Onsager's bound for 8 line charges in a quartic trap

8 classical line charges (or point vortices) move in a plane, each of charge q = 1. A pair at distance r has the energy −qq′ ln r, and the trap gives each particle ρ⁴/4 − ρ²/2, where ρ is its distance from the centre. Enclose the lowest energy E₀.

Bounds are rounded outwards (lower ones down, upper ones up). Gaps come from the printed bounds.

Onsager's idea is to smear each charge over a disc of radius a. By Newton's theorem that can only lower the repulsions, and it adds the self-energy q²(1/8 − ½ ln a). The result is a charged fluid, whose energy is convex in its density, so it can't lie below the fluid's equilibrium.

Averaging over the disc takes ρ² to ρ² + (1/2)a² and ρ⁴ to ρ⁴ + 2a²ρ² + (1/3)a⁴. With a = 0.5 (the best in a scan by steps of 0.01), a disc in the well W = ρ⁴/4 − 1.25ρ²/2 thus has the true trap energy minus 0.0729167. In equilibrium Gauss's law puts the charge y = ρW′ = ρ⁴ − 1.25ρ² within ρ, so the fluid runs from ρ = 1.118 to R = 1.87661, where y = 8. Its energy ∫ (−y ln ρ + W) dy is the rise of 0.1875ρ⁸ − 0.729167ρ⁶ + 0.585938ρ⁴ between them, less 32 ln R, which is −15.8325 with the unrounded edges and coefficients. Correcting 8 trap energies, and removing 8 self-energies of 0.471574, gives E₀ ≥ −19.022. These other radii do worse:
a | coefficient of ρ²/2 | inner edge | outer edge | self-energy | lower bound
0.2 | −1.04 | 1.02 | 1.843 | 0.9297 | −21.04
0.3 | −1.09 | 1.044 | 1.851 | 0.727 | −19.81
0.4 | −1.16 | 1.077 | 1.862 | 0.5831 | −19.21
0.6 | −1.36 | 1.166 | 1.894 | 0.3804 | −19.16
0.7 | −1.49 | 1.221 | 1.916 | 0.3033 | −19.57
0.9 | −1.81 | 1.345 | 1.968 | 0.1777 | −21.09

The best of 300 numerical descents gives −19.022 ≤ E₀ ≤ −18.658. Its particles lie at these ρ:
fluid | crystal | 2a | median distance to the nearest particle
1.12–1.88 | 8 at 1.56 | 1.00 | 1.19

No two discs overlap in it, so the whole gap is the smeared crystal's energy above the fluid's. Relative to Σq² = 8, the gap is 4.6%.